Cutting an acyclic C₁₄H₁₆ cation into fragments: lower bounds in the Hubbard model

The neutral parent is C₁₄H₁₆, with the SMILES [CH2]C([CH2])=CC(=C)C=CC(=C)C(=C)C=C. Its 14 carbons, numbered in that order, have one π orbital each, and the 13 bonds are 1–2–3, 4–5–6, 7–8–9–10, 11–12, 13–14, 2–4, 5–7, 9–11 and 11–13. The Hamiltonian is H = −t Σ hᵢⱼ + U Σ nᵢ↑nᵢ↓, where hᵢⱼ = Σσ (c†ᵢσ cⱼσ + h.c.) hops along a bond. Here t = 1 and U = 8, so energies are in units of t.

We bound E₀, the lowest energy of this finite lattice model with 13 π electrons, using interacting pieces of at most six atoms.

Bounds are rounded outwards (lower ones down, upper ones up). Gaps and percentages come from the printed numbers.

From above, the best determinant found, with Sᶻ = 3/2, gives −4.228 and a matrix-product state of bond dimension 200 gives E₀ ≤ −5.736, with a hopping energy of −8.91. For a lower bound, put xᵢ = nᵢ − 1 and qᵢ = xᵢ²/2. Since Σxᵢ = −1, the on-site terms equal 8Σqᵢ − 4, and any multiple μ(Σxᵢ + 1) can be subtracted. If H is cut into pieces, E₀ is at least the sum of their lowest eigenvalues, each taken over all electron numbers N and spins S (Anderson's bound).

Start with the bonds. Each term is shared equally among those of the 13 pieces that contain it. Here μ = −3.6, which leaves a constant of −0.4. Like pieces share a row.

piece | how many | N, S | energy ≥
−h₁₂ + 8q₁ + (8/3)q₂ + 3.6x₁ + 1.2x₂ | 5 | 2, 0 | −0.775
−h₂₄ + (8/3)q₂ + 4q₄ + 1.2x₂ + 1.8x₄ | 5 | 2, 0 | −0.953
−h₇₈ + 4(q₇ + q₈) + 1.8(x₇ + x₈) | 1 | 2, 0 | −0.829
−h₉,₁₁ + (8/3)(q₉ + q₁₁) + 1.2(x₉ + x₁₁) | 1 | 2, 0 | −1.071
−h₁₃,₁₄ + 4q₁₃ + 8q₁₄ + 1.8x₁₃ + 3.6x₁₄ | 1 | 1, 1/2 | −0.705

So E₀ ≥ −0.4 − 5×0.775 − 5×0.953 − 0.829 − 1.071 − 0.705 = −11.645. The pieces' ground states disagree: ⟨q₁₃⟩ is 0.094 in {11, 13} but 0.275 in {13, 14} (the symmetry-averaged trial state has 0.048). Moving a little of a term to the piece where it contributes the higher energy raises the sum.

The next table tunes the shares, then adds a free-electron piece that spans the whole graph (its minimum is −Σ|one-electron levels|), and then lets overlapping pieces trade terms Sᵢ·Sⱼ, xᵢxⱼ and longer hops that cancel in the sum. Each entry has its own tuned μ. A piece that lies inside a larger one is dropped.

pieces | how many | atoms in each | equal | tuned | free piece | trades | gap/hopping energy | seconds
bonds | 13 | 2 | −11.629 | −11.552 | −10.777 | −10.777 | 57% | 1.6
stars (an atom and its neighbours) | 8 | 3–4 | −7.398 | −6.613 | −6.613 | −6.610 | 9.8% | 3.7
connected triples | 16 | 3 | −8.290 | −7.655 | −7.655 | −7.649 | 21% | 5.0
connected sets of four | 19 | 4 | −7.965 | −6.512 | −6.512 | −6.431 | 7.8% | 18
bonds with all their neighbours | 7 | 4–6 | −7.017 | −6.149 | −6.149 | −6.103 | 4.1% | 16

For the bonds with all their neighbours, the three steps remove 68%, 0% and 4% of the equal shares' gap.

Here is a whole certificate on the bonds with all their neighbours, with the shares from the column “tuned” rounded. Here μ = −2.6, which leaves a constant of −1.4. Two pieces are left with no terms. A piece's slack is its mean in the trial state less its bound.

piece | copies | N, S | energy ≥ | slack
−(h₁₂ + h₂₃ + h₂₄) − 0.25h₄₅ + 8(q₁ + q₂ + q₃) + 5.15q₄ + 0.85q₅ + 2.6(x₁ + x₂ + x₃) + 1.75x₄ + 0.3x₅ | 1 | 5, 1/2 | −1.100 | 0.088
−0.75h₄₅ − (h₅₆ + h₅₇) − 0.55h₇₈ + 2.85q₄ + 7.15q₅ + 8q₆ + 6.05q₇ + 2.2q₈ + 0.85(x₄ + x₈) + 2.3x₅ + 2.6x₆ + 1.85x₇ | 1 | 5, 1/2 | −1.247 | 0.133
−0.45h₇₈ − 0.8h₈₉ − 0.7h₉,₁₀ − 0.35h₉,₁₁ + 1.95q₇ + 5.05q₈ + 4.9q₉ + 5.55q₁₀ + 0.95q₁₁ + 0.75x₇ + 1.55x₈ + 1.6x₉ + 1.8x₁₀ + 0.2x₁₁ | 1 | 5, 1/2 | −0.885 | 0.115
−0.2h₈₉ − 0.3(h₉,₁₀ + h₉,₁₁) − 0.25h₁₁,₁₂ − 0.1h₁₁,₁₃ + 0.75q₈ + 2.2q₉ + 2.45q₁₀ + 1.9q₁₁ + 2.15q₁₂ + 0.35q₁₃ + 0.2x₈ + 0.75x₉ + 0.8x₁₀ + 0.65x₁₁ + 0.7x₁₂ + 0.1x₁₃ | 1 | 6, 0 | −0.405 | 0.044
−0.35h₉,₁₁ − 0.75h₁₁,₁₂ − 0.9h₁₁,₁₃ − h₁₃,₁₄ + 0.9q₉ + 5.15q₁₁ + 5.85q₁₂ + 7.65q₁₃ + 8q₁₄ + 0.25x₉ + 1.75x₁₁ + 1.9x₁₂ + 2.5x₁₃ + 2.6x₁₄ | 1 | 4, 0 | −1.139 | 0.059

So E₀ ≥ −1.4 − 1.100 − 1.247 − 0.885 − 0.405 − 1.139 = −6.176. The slacks add up to 0.439, which is this certificate's gap up to rounding, and 30% of that lies in the piece on {4, 5, 6, 7, 8}. The best entry in the table of all the cuts gives −6.103 ≤ E₀ ≤ −5.736.